Choosing moments to bound the energy of the dication of as-indacene in the Hubbard model

The neutral parent is C₁₂H₈, with the SMILES C1=CC2=CC=C3C=CC=C3C2=C1. Its 12 carbons, numbered in that order, have one π orbital each, and the 14 bonds are 1–2–…–12, 1–12, 3–11 and 6–10. The Hamiltonian is H = −t Σ hᵢⱼ + U Σ nᵢ↑nᵢ↓, where hᵢⱼ = Σσ (c†ᵢσ cⱼσ + h.c.) hops along a bond. Here t = 1 and U = 3, so energies are in units of t.

E₀ is the lowest energy of this finite lattice model with 10 π electrons. Which of 11 families of constraints raise a lower bound on it most cheaply?

Bounds are rounded outwards (lower ones down, upper ones up). Unless stated otherwise, gaps and percentages come from the printed numbers.

The Hückel levels are −2.461, −1.938, −1.414, −1, −0.832, −0.305, −0.239, 1, 1.414, 1.700, 1.756 and 2.319, so 10 free electrons close a shell below a gap of 0.527, at a total of −15.29. With the interaction, the best determinant found, which breaks spin symmetry with |n↑ − n↓| up to 0.61, gives E₀ ≤ −9.276, and a Lanczos vector of spin 0 over 627,264 determinants gives E₀ ≤ −10.601. Their difference, 1.325, serves as the correlation energy.

A ground state makes the matrix ⟨A†B⟩ positive semidefinite for A, B in any list of operators, and has ⟨A†(Σnᵢ − 10)⟩ = 0, so the least ⟨H⟩ under these conditions is a lower bound. The first list has 1, cᵢσ, nᵢ, nᵢ↑nᵢ↓, cᵢ↑cᵢ↓, the spins Sᵢ and their adjoints. Averaging over spin rotations and the symmetry (1↔8, 2↔7, 3↔6, 4↔5, 9↔12, 10↔11) leaves 258 unknown moments, and the bound is −15.290, which up to rounding is no better than dropping the interaction. No state has the optimal moments found. They make atom 3 empty, single and double with probabilities p₀ = 0.044, p₁ = 0.956 and p₂ = 0.000, for which Cauchy–Schwarz limits √(⟨h₂₃⟩² + ⟨h₃₄⟩² + ⟨h₃,₁₁⟩²) to √(8p₁)(√p₀ + √p₂) = 0.58, yet they have √(0.986² + 1.354² + 0.748²) = 1.83.

At atom 3 the equations of motion are
  [c₃↑, H] = −c₂↑ − c₄↑ − c₁₁↑ + 3n₃↓c₃↑,
  [n₃↓c₃↑, H] = 3n₃↓c₃↑ − (n₃↓c₂↑ − S⁻₃c₂↓ + c†₂↓c₃↑c₃↓) − (n₃↓c₄↑ − S⁻₃c₄↓ + c†₄↓c₃↑c₃↓) − (n₃↓c₁₁↑ − S⁻₃c₁₁↓ + c†₁₁↓c₃↑c₃↓).
They suggest some of these 11 candidates, each taken together with adjoints, spin-rotated images and i ↔ j:
- Hubbard operators: nᵢ↓cᵢ↑ on the 12 atoms
- hops: Σσ c†ᵢσ cⱼσ on the 14 bonds
- singlet pairs: cᵢ↑cⱼ↓ − cᵢ↓cⱼ↑ on the 14 bonds
- spin-dressed electrons: Sᶻᵢcⱼ↑ + S⁻ᵢcⱼ↓ on the 14 bonds
- charge-dressed electrons: nᵢcⱼ↑ on the 14 bonds
- electron triples: cᵢ↑cᵢ↓cⱼ↑ on the 14 bonds
- distant spin dressings: Sᶻᵢcₖ↑ + S⁻ᵢcₖ↓ on the 20 pairs i, k two bonds apart
- distant pair dressings: c†ₖ↓cᵢ↑cᵢ↓ on the 20 pairs i, k two bonds apart
- two-site density matrices: ρ ⪰ 0 on the 14 bonds
- three-site density matrices: ρ ⪰ 0 on the 20 connected triples
- stationarity conditions: ⟨[H, A†B]⟩ = 0, true of any eigenstate, for A and B of the form cᵢ↑ or nᵢ↓cᵢ↑

Each round tries every candidate left. The table gives the share of the remaining gap that it closes, and in brackets the moments that it adds. Of those that close at least 2% and a third of the round's largest share, the best per added moment is kept. A row ends when its family is kept, and too large means over 3500 moments. Nothing tried in round 6 reaches 2%, so we stop there. Figures for sets whose bounds aren't printed use unrounded values.

candidate | round 1 | round 2 | round 3 | round 4 | round 5 | round 6
Hubbard operators | 73% (102) | 65% (80)
hops | 17% (252) | 11% (238) | 0% (238) | 0% (238) | 0.1% (213) | 1% (173)
singlet pairs | 19% (133) | 12% (119) | 0% (119) | 0% (119) | 0% (119) | 0% (89)
spin-dressed electrons | 0% (340) | 31% (318) | 52% (458)
charge-dressed electrons | 22% (340) | 10% (318) | 11% (458) | 8% (752) | 9% (1125) | too large
electron triples | 0% (234) | <0.1% (218) | 0% (218) | 0% (208) | 0% (208) | 0% (148)
distant spin dressings | 0% (594) | 6% (594) | 36% (746) | 28% (1167)
distant pair dressings | 1% (558) | 3% (558) | 8% (738) | 7% (1161) | too large | too large
two-site density matrices | 29% (22)
three-site density matrices | 59% (732) | 43% (710) | 28% (680) | 13% (570) | 9% (530)
stationarity conditions | 0% (126) | 0.3% (120) | 1% (92) | 0.3% (92) | 0.3% (92) | 1% (76)

round | added | moments | largest block | seconds for the kept set | E₀ ≥ | gap/correlation energy
1 | two-site density matrices | 280 | 12 | 0.2 | −13.950 | 253%
2 | Hubbard operators | 360 | 12 | 0.2 | −11.784 | 89%
3 | spin-dressed electrons | 818 | 26 | 0.7 | −11.169 | 43%
4 | distant spin dressings | 1985 | 46 | 6.1 | −11.010 | 31%
5 | three-site density matrices | 2515 | 46 | 11 | −10.973 | 28%

The spin-dressed electrons work together with the two-site density matrices: they raise the bound by under 0.001 in round 1, but by 1.037 in round 2. Once the Hubbard operators are in, the gain from three-site density matrices falls from 1.426 to 0.336. Leaving one family out of the final set multiplies its gap by 1.00 (two-site density matrices), 2.6 (Hubbard operators), 1.61 (spin-dressed electrons), 1.34 (distant spin dressings) and 1.10 (three-site density matrices).

Here are some uncertified moments of the optima found, beside the symmetry-averaged trial state's. Some spin correlations are left out.

moment | round 1 | round 2 | round 5 | trial state
⟨n₁⟩ | 0.817 | 0.842 | 0.855 | 0.861
⟨n₂⟩ | 0.788 | 0.838 | 0.815 | 0.793
⟨n₃⟩ | 0.893 | 0.828 | 0.852 | 0.867
⟨n₄⟩ | 0.849 | 0.829 | 0.818 | 0.824
⟨n₉⟩ | 0.810 | 0.836 | 0.827 | 0.819
⟨n₁↑n₁↓⟩ | 0.037 | 0.067 | 0.080 | 0.096
⟨n₂↑n₂↓⟩ | 0.019 | 0.052 | 0.065 | 0.072
⟨n₃↑n₃↓⟩ | 0.039 | 0.068 | 0.096 | 0.113
⟨n₄↑n₄↓⟩ | 0.044 | 0.062 | 0.073 | 0.084
⟨n₉↑n₉↓⟩ | 0.025 | 0.052 | 0.067 | 0.079
⟨h₁₂⟩ | 1.090 | 1.098 | 1.041 | 1.039
⟨h₁,₁₂⟩ | 1.121 | 1.097 | 1.080 | 1.159
⟨h₂₃⟩ | 1.060 | 0.947 | 0.963 | 0.959
⟨h₃₄⟩ | 1.183 | 1.067 | 1.120 | 1.175
⟨h₃,₁₁⟩ | 0.899 | 0.762 | 0.695 | 0.654
⟨S₁·S₂⟩ | – | – | −0.215 | −0.183
⟨S₁·S₁₂⟩ | – | – | −0.238 | −0.244
⟨S₂·S₃⟩ | – | – | −0.176 | −0.144
⟨S₃·S₄⟩ | – | – | −0.231 | −0.247

The mean occupations per one-electron orbital, each rounded on its own, are:

level | round 1 | round 2 | round 5 | trial state
−2.461 | 1.995 | 1.957 | 1.916 | 1.922
−1.938 | 1.974 | 1.934 | 1.892 | 1.901
−1.414 | 1.977 | 1.834 | 1.855 | 1.870
−1.000 | 1.953 | 1.567 | 1.747 | 1.794
−0.832 | 1.982 | 1.360 | 1.613 | 1.761
−0.305 | 0.029 | 0.634 | 0.375 | 0.215
−0.239 | 0.050 | 0.557 | 0.299 | 0.182
1.000 | 0.010 | 0.077 | 0.061 | 0.077
1.414 | 0.022 | 0.032 | 0.054 | 0.067
1.700 | 0.004 | 0.002 | 0.061 | 0.076
1.756 | 0.0004 | 0.047 | 0.074 | 0.081
2.319 | 0.004 | 0.001 | 0.054 | 0.055

With the multipliers checked in interval arithmetic, the families kept give −10.973 ≤ E₀ ≤ −10.601. For other values of U, here is the bracket with the first list and Hubbard operators, and the share of it that one more family closes.

U | 1 | 2 | 4 | 8 | 16
E₀ ≤ | −13.376 | −11.828 | −9.642 | −7.472 | −6.016
E₀ ≥ | −13.642 | −12.605 | −11.297 | −9.933 | −8.862
hops | 0% | 0% | 0% | 0% | 0%
singlet pairs | 0% | 0% | 0% | 0% | 0%
spin-dressed electrons | 51% | 54% | 55% | 55% | 56%
charge-dressed electrons | 16% | 15% | 17% | 22% | 32%
electron triples | 0% | 0% | 0% | 0% | 0%
distant spin dressings | 46% | 41% | 32% | 26% | 23%
distant pair dressings | 14% | 10% | 6% | 3% | 2%
two-site density matrices | 0.1% | 2% | 11% | 29% | 50%
three-site density matrices | 13% | 26% | 38% | 52% | 66%
stationarity conditions | 0.2% | 0.3% | 0.4% | 0.4% | 0.5%